Using the spin of an open shell in a 2-RDM bound: 7 electrons in 6 orbitals of the radical [C]#CN

The radical C₂H₂N (SMILES [C]#CN, with its heavy atoms numbered from the left). Its heavy atoms lie in the xy plane. Bond lengths in Å: C1–C2 1.24; C2–N 1.33. We keep 7 electrons in 6 atom-centred combinations of ROHF/def2-SVP orbitals of the doublet, and freeze the other 14. They are 1 = p(C2), 2 = p(N), 3 = sp(C1), 4 = pz(C1), 5 = pz(C2), 6 = p(C1).

H = Σ h_pq E_pq + ½ Σ (pq|rs)(E_pq E_rs − δ_qr E_ps), where E_pq = a_p†a_q + b_p†b_q, and a and b annihilate up and down electrons. Our bounds are for this finite model, defined by these rounded integrals, with h_pq = h_qp, (pq|rs) = (qp|rs) = (rs|pq) and all others zero. Repulsion integrals under 2 were replaced by their mean field. All energies are in millihartree.
h11 = −2532, h22 = −2260, h33 = −2557, h44 = −2522, h55 = −2516, h66 = −2520, h12 = −107, h13 = 20, h16 = −142, h23 = −11, h26 = 2, h36 = 4, h45 = −143
(11|11) = 639, (11|22) = 338, (11|33) = 295, (11|44) = 348, (11|55) = 568, (11|66) = 359, (22|22) = 683, (22|33) = 176, (22|44) = 204, (22|55) = 332, (22|66) = 201, (33|33) = 625, (33|44) = 547, (33|55) = 293, (33|66) = 542, (44|44) = 624, (44|55) = 355, (44|66) = 558, (55|55) = 630, (55|66) = 346, (66|66) = 622
(12|12) = 6, (13|13) = 4, (14|14) = 2, (15|15) = 33, (16|16) = 8, (25|25) = 2, (34|34) = 81, (35|35) = 4, (36|36) = 78, (45|45) = 7, (46|46) = 32
(11|12) = −10, (11|13) = 2, (11|16) = −8, (11|23) = 2, (11|36) = −5, (11|45) = −9, (22|12) = 2, (22|13) = 3, (22|16) = −8, (22|26) = 8, (22|36) = −6, (22|45) = −8, (33|12) = −8, (33|13) = 6, (33|16) = −15, (33|23) = −4, (33|26) = 7, (33|36) = −11, (33|45) = −18, (44|12) = −10, (44|16) = −7, (44|26) = 6, (44|36) = −2, (44|45) = −9, (55|12) = −7, (55|13) = 3, (55|16) = −7, (55|23) = 2, (55|36) = −5, (55|45) = −9, (66|12) = −11, (66|13) = −2, (66|16) = −7, (66|26) = 6, (66|36) = 6, (66|45) = −8
(12|13) = 2, (13|36) = −10, (14|34) = −5, (15|46) = 5, (16|36) = −7, (16|45) = 5, (23|36) = 2, (24|34) = 2, (26|36) = 2, (34|35) = −11, (34|46) = 4

How cheaply can we narrow the window on the energy E of the lowest doublet, and how much comes from its spin alone? The variational 2-RDM (two-electron reduced density matrix) lower bound, or bootstrap, is a semidefinite program. Its unknowns are the one- and two-body moments (expectation values), and it minimizes ⟨H⟩ under conditions that the true state meets. The moments that it finds, the minimizer, need not be those of any state. They can be taken real, and averaged over spin rotations and the changes of orbitals' signs that leave H unchanged. For an open shell, averaging over rotations makes the program smaller but the bound weaker. We start with the sum rules ⟨N⟩ = 7, ⟨E_pq N⟩ = 7⟨E_pq⟩ and ⟨S²⟩ = ¾, and with ⟨O†O⟩ ≥ 0 for every O that removes two electrons (the P condition), adds two (Q) or moves one (G). Our plan from the start is to take the state with Sz = S in place of the average over rotations. In the first step we compare that with some cheap conditions, and then we set a target for the gap. At each later step we try further conditions, going on to larger ones, up to a limit, if none gains much. We shortlist them by their results, and from that list keep the cheapest that meets the target, or else the cheapest that gains at least half as much as the best.

For orbital 1, say, α1 = a1†a1, β1 = b1†b1, α1′ = 1 − α1, n1 = E11, m1 = 2 − n1, q1 = n1 − 1, S1 is its spin, and z1 and s1 project on zero and single occupation. A configuration lists the number of electrons in each orbital. The upper bound comes from a trial state, here the lowest doublet eigenvector, at −10576.16. Its main configurations, with their weights rounded down, are 122110 22.0%, 022111 16.7%, 022021 12.3%, 112111 9.1%, 122020 6.6%, 212110 6.0%. Numbers are computed in floating point unless they are called proved. Proved bounds are rounded outwards. Unproved energies and gains can be off by 1 in their last digit, as we round them so that they add up. Working uses the printed numbers, an expectation value given without working uses the unrounded moments, and a 0 may be a small number rounded.

Step 1. P, Q and G give −10593.80, which leaves a gap of 17.64. We show a few of the moments, rounded, in units of 10⁻³. We mostly pick ones that differ a lot from the trial state's, or that a test below depends on.
moment | meaning | trial state | minimizer
m3 | holes in sp(C1) | 96 | 151
q5 | excess electrons in pz(C2) | 172 | 145
m3q4 | holes in sp(C1) times excess electrons in pz(C1) | 12 | 29
S1·S6 | spin correlation of p(C2) and p(C1) | −61 | −108
S3·S4 | spin correlation of sp(C1) and pz(C1) | 5 | 22
S4·S6 | spin correlation of pz(C1) and p(C1) | 13 | 33
E61 | an electron from p(C2) to p(C1) | 510 | 538
Against the trial state, the minimizer changes the terms of H that move no electrons by −15.7. Among the others, it saves most on moving an electron from p(C2) to p(C1) (−10.9), then a pair from sp(C1) to pz(C1) (−4.0), then a pair from sp(C1) to p(C1) (−3.5).

In this step we search separately for inequalities that involve the total spin, and reserve up to two numbered tests for them, even if other kinds of test promise more. To find the other numbered tests, we scan thousands of simple inequalities and equations at the minimizer, and pick a few that it breaks, favouring short ones with a large estimated gain.

(1) Let T = S4 + S5, the spin of pz(C1) and pz(C2), and R = S − T. They must couple to spin ½, so T·S = ½(S² + T² − R²) is 0 if T² = 0, and otherwise has these ranges: T² = ¾, −¼ to ¾; T² = 2, −½ to 1. So T² − T·S ≥ 0.
⟨T·R⟩ = ⟨S1·S4 + S2·S4 + S3·S4 + S4·S6 + S1·S5 + S2·S5 + S3·S5 + S5·S6⟩ = −25 + 5 + 22 + 33 + 26 + (−5) + (−14) + (−27) = 15
With T·S = T² + T·R, ⟨T² − T·S⟩ = ⟨−T·R⟩ = −15, which is impossible. The trial state gives 2.5.

(2) An odd number of electrons in sp(C1), pz(C1) and pz(C2) leaves a net spin. With Y = m3 − q4 − q5 − 1 and T = S3 − S4 − S5, Y + 2Tz is odd, so its square is at least 1, and averaging over rotations gives 3Y² + 4T² ≥ 3.
⟨Y²⟩ = ⟨3 − m3 + 2 q4 + 2 q5 + 2 z3 − s4 − s5 − 2 m3q4 − 2 m3q5 + 2 q4q5⟩ = 3000 − 151 + 2(−180) + 2(145) + 2(27) − 599 − 619 − 2(29) − 2(6) + 2(−375) = 795
⟨T²⟩ = ⟨¾ s3 + ¾ s4 + ¾ s5 − 2 S3·S4 − 2 S3·S5 + 2 S4·S5⟩ = ¾(96) + ¾(599) + ¾(619) − 2(22) − 2(−14) + 2(−443) = 83.5
⟨3Y² + 4T² − 3⟩ = 3(795) + 4(83.5) − 3000 = −281, which is impossible. The trial state gives 27.9.

(3) X = m3 − q4 − q5, or 4 less the electrons in sp(C1), pz(C1) and pz(C2), takes integer values, so X² ≥ X.
⟨X⟩ = ⟨m3 − q4 − q5⟩ = 151 − (−180) − 145 = 186
⟨X²⟩ = ⟨2 + m3 + 2 z3 − s4 − s5 − 2 m3q4 − 2 m3q5 + 2 q4q5⟩ = 2000 + 151 + 2(27) − 599 − 619 − 2(29) − 2(6) + 2(−375) = 167
⟨½X(X − 1)⟩ = ½(167) − ½(186) = −9.5, which is impossible. The trial state gives 8.8. Mixing in 9.5/18.3 ≈ 52% of the trial state would repair it, so alone it can close at most that much of the gap.

Erdahl's T1 condition is ⟨O†O + OO†⟩ ≥ 0 for any sum O of products of three annihilators. The three-body terms cancel. T2 is like T1, but for products of a creator followed by two annihilators. T2′ extends T2 by letting each of its two squares add its own single annihilators, on any of the same orbitals, to O. Braces limit O to some orbitals. Three sets in braces give the orbitals for each of O's three factors. Doublet or quartet limits O to that spin. We can ask that a few orbitals have a positive reduced density matrix, with only the electron numbers and spins that the other orbitals can complete. Its higher moments are new unknowns, shared with any other condition on those orbitals.
A condition's cost is its number of Lagrange multipliers: one for an equation or inequality, and r(r + 1)/2 for each spin block with r rows, which makes 2034 for P, Q and G. Its least eigenvalue is that of its matrix at the current minimizer, in the moments' units, with a row for each distinct product of operators. Its gain is the rise in the bound when we add it and solve again. A density matrix has a row for each allowed state. Higher moments are chosen to make the least eigenvalue as large as possible, even where kept conditions share them.
Instead of averaging over rotations, we can take the member |ψ⟩ of the multiplet with Sz = S. Its up and down moments are then separate unknowns, the sum rules say that N↑ − 4, N↓ − 3 and S₊ = Σ a_p†b_p annihilate it, and each block has one change in Sz instead of one spin.
To search for good orbitals for a type of condition, we estimate the gains of many choices, solve with up to three of the most promising, and list the best. Other candidates may just take the orbitals of a numbered test. In all we solve with 14 conditions, and list 10.
condition | cost | least eigenvalue | gain
(1) alone | 1 | – | 0.41
(3) alone | 1 | – | 0.09
(2) alone | 1 | – | 1.21
(1) for every choice of orbitals | 15 | – | 0.41
(3) for every choice of orbitals | 20 | – | 0.09
density matrix of {3,4,5} | 104 | −1.3 | 4.53
T2′ on {1,4,5,6}†{4}{5} | 146 | −8.8 | 0.98
T1 on {3,4,5,6} | 220 | −19 | 4.36
quartet T2 on {3,4,5,6} | 300 | −11 | 2.00
P, Q and G for Sz = S | 5772 | – | 11.67
Taking Sz = S gains most in this table, but we put a low cap on the others' cost. Adding all of T1 instead would gain 10.50 at a cost of 2695. As planned, we take Sz = S from now on, and the gap falls to 5.97. We set a target of 0.7.

Step 2. The unit is now 10⁻⁴.
moment | meaning | trial state | minimizer
m3 | holes in sp(C1) | 959 | 1318
α1 − β1 | spin density of p(C2) | 2925 | 2719
α3 − β3 | spin density of sp(C1) | 276 | 479
S1·S4 | spin correlation of p(C2) and pz(C1) | −121 | −268
E61 | an electron from p(C2) to p(C1) | 5096 | 5184

Spin-resolved P, Q and G count only the part of O|ψ⟩ whose spin equals its Sz = M ≥ 0. With O′ = [S₊, O] and O″ = [S₊, O′], its squared norm is ⟨O†O⟩ − ⟨O′†O′⟩/(2M + 2) + ⟨O″†O″⟩/(2(2M + 2)(2M + 3)). The quadrupole sum rules say that all two-body operators of spin 2 have zero expectation in a doublet.
We solve with 19 conditions, and list 12.
condition | cost | least eigenvalue | gain
T1 on {3,4,5} | 92 | −57 | 0.62
T1 on {3,6}{4,5}{4,5} | 116 | −66 | 0.63
T2 on {1,2} | 116 | 27 | 0.00
quadrupole sum rules | 120 | – | 0.56
T2 on {1,2,3,6}†{4,5}{4,5} | 440 | −50 | 0.24
T2′ on {3,4}†{4}{3,4,5} | 440 | −45 | 0.15
T1 on {3,4,5,6} | 620 | −73 | 1.15
spin-resolved P | 786 | −17 | 0.10
spin-resolved Q | 786 | −14 | 0.10
density matrices of {1,4,5}, {3,4,5}, {3,4,6} and {4,5,6} | 872 | – | 2.28
T2′ on {4,5}†{1,6}{4,5} | 1128 | −61 | 0.27
spin-resolved G | 3294 | −32 | 0.42
We keep T1 on {3,4,5,6}, and the gap falls to 4.82.

Step 3.
moment | meaning | trial state | minimizer
α1 − β1 | spin density of p(C2) | 2925 | 2740
α4 − β4 | spin density of pz(C1) | 153 | 357
S4·S6 | spin correlation of pz(C1) and p(C1) | 132 | 263
S5·S6 | spin correlation of pz(C2) and p(C1) | −139 | −278
E61 | an electron from p(C2) to p(C1) | 5096 | 5165

(4) In a doublet, the spins of p(N) and pz(C2) are correlated equally along every axis, since 3 S2z S5z − S2·S5 has spin 2, which can't couple ½ to ½.
⟨3 S2z S5z − S2·S5⟩ = ⟨−½ α2′α5 + ½ β2′α5 + ½ α2′β5 + a2†b5†b2a5 − ½ β2′β5⟩ = −½(372) + ½(1243) + ½(394) + 14 − ½(1394) = −50.5, which is impossible.

We solve with 14 conditions, and list 10.
condition | cost | least eigenvalue | gain
T1 on {1,3,6} | 92 | −14 | 0.03
T2 on {1,2} | 116 | 25 | 0.00
quadrupole sum rules | 120 | – | 0.37
T1 on {4}{1,3}{1,2,6} | 302 | −40 | 0.25
T2′ on {3,4}†{5}{3,4} | 362 | −8.0 | 0.01
spin-resolved Q | 786 | −21 | 0.15
spin-resolved P | 786 | −19 | 0.06
density matrices of {1,4,5}, {3,4,5}, {3,4,6} and {4,5,6} | 872 | – | 1.15
T2 on {1,3,4}†{4,5}{3,4,5} | 1212 | −18 | 0.05
spin-resolved G | 3294 | −33 | 0.57
The last addition has raised the gain of spin-resolved G from 0.42 to 0.57. We keep the density matrices of {1,4,5}, {3,4,5}, {3,4,6} and {4,5,6}, and the gap falls to 3.67.

Step 4.
moment | meaning | trial state | minimizer
m3 | holes in sp(C1) | 959 | 1219
α1 − β1 | spin density of p(C2) | 2925 | 2741
α3 − β3 | spin density of sp(C1) | 276 | 433
S5·S6 | spin correlation of pz(C2) and p(C1) | −139 | −253
E61 | an electron from p(C2) to p(C1) | 5096 | 5167
Against the trial state, the minimizer changes the terms of H that move no electrons by −4.5. Among the others, it saves most on moving an electron from p(C2) to p(C1) (−2.7), then an electron from sp(C1) to p(C2) (−1.2).

(5) In a doublet, the spins of p(C2) and p(C1) are correlated equally along every axis, since S1·S6 − 3 S1z S6z has spin 2, which can't couple ½ to ½.
⟨S1·S6 − 3 S1z S6z⟩ = ⟨−½ α1α6 + ½ β1α6 + ½ α1β6 − a1†b6†b1a6 − ½ β1β6⟩ = −½(912) + ½(1628) + ½(270) − 487 − ½(52) = −20, which is impossible.

We solve with 28 conditions, and list 12. From a long list like this one we also drop some at random, but never the best of all.
condition | cost | least eigenvalue | gain
T2 on {1,2} | 116 | 24 | 0.00
quadrupole sum rules | 120 | – | 0.43
T1 on {1,2,3,6} | 620 | −32 | 0.36
spin-resolved Q | 786 | −19 | 0.12
spin-resolved P | 786 | −16 | 0.07
T2′ on {1,2,6} | 1896 | −13 | 0.09
T1 on {1,3,4,5,6} | 2660 | −51 | 0.62
spin-resolved G | 3294 | −21 | 0.46
T2′ on {3,4,5,6}†{3,5}{3,4,5,6} | 6272 | −23 | 0.24
all of T1 | 8610 | −77 | 1.69
T2′ on {1,2,3,6} | 9912 | −51 | 0.62
T2 on {1,2,3,4,5,6}†{3,4,5,6}{3,4,5,6} | 18888 | −58 | 0.85
We keep all of T1, and the gap falls to 1.98.

Step 5.
moment | meaning | trial state | minimizer
m3 | holes in sp(C1) | 959 | 1119
α1 − β1 | spin density of p(C2) | 2925 | 2801
α3 − β3 | spin density of sp(C1) | 276 | 399
S1·S6 | spin correlation of p(C2) and p(C1) | −605 | −678
E61 | an electron from p(C2) to p(C1) | 5096 | 5146

condition | cost | least eigenvalue | gain
quadrupole sum rules | 120 | – | 0.08
spin-resolved Q | 786 | −2.3 | 0.01
spin-resolved P | 786 | 0.72 | 0.00
density matrices of {1,2,3}, {1,2,4}, {1,2,5} and {1,2,6} | 872 | – | 0.06
spin-resolved G | 3294 | −6.0 | 0.13
T2 on {1,2,3,6} | 8432 | −5.5 | 0.03
T2′ on {1,3,4,5,6}†{3,4,6}{3,5,6} | 13140 | −19 | 0.48
T2 on {1,2,3,4,5,6}†{3,4,5,6}{3,4,5,6} | 18888 | −15 | 0.17
T2 on {1,3,4,5,6} | 33350 | −21 | 0.43
T2′ on {1,2,3,4,5,6}†{1,3,4,6}{1,3,5,6} | 47970 | −36 | 1.31
We keep T2′ on {1,2,3,4,5,6}†{1,3,4,6}{1,3,5,6}, and the gap falls to 0.67.

That meets the target. All three spin-resolved conditions and the quadrupole sum rules, in place of our additions, would leave 4.81. Leaving out each addition in turn would lose 0.00, 0.00, 0.11 and 1.31. So the density matrices of {1,4,5}, {3,4,5}, {3,4,6} and {4,5,6}, the costliest that the target can spare, could now be dropped, which would save 872 and leave a gap of 0.67. For comparison, P, Q and G for Sz = S would leave 2.20 with all of T1 at a cost of 8610, or 0.30 with all of T2′ at a cost of 109632.

For the conditions that we kept, the Lagrange multipliers write H as a constant plus terms with nonnegative expectation values (a sum-of-squares certificate, too long to print). Rounding them and the trial state, checking in exact arithmetic and rounding the result outwards proves −10576.84 ≤ E ≤ −10576.16.
Evaluating the certificate in the trial state shows where the remaining gap is, rounded so as to add up: 0.02 in Q, 0.26 in G, 0.01 in the density matrices of {1,4,5}, {3,4,5}, {3,4,6} and {4,5,6}, 0.07 in all of T1 and 0.31 in T2′ on {1,2,3,4,5,6}†{1,3,4,6}{1,3,5,6}. The other conditions have under 0.01 each.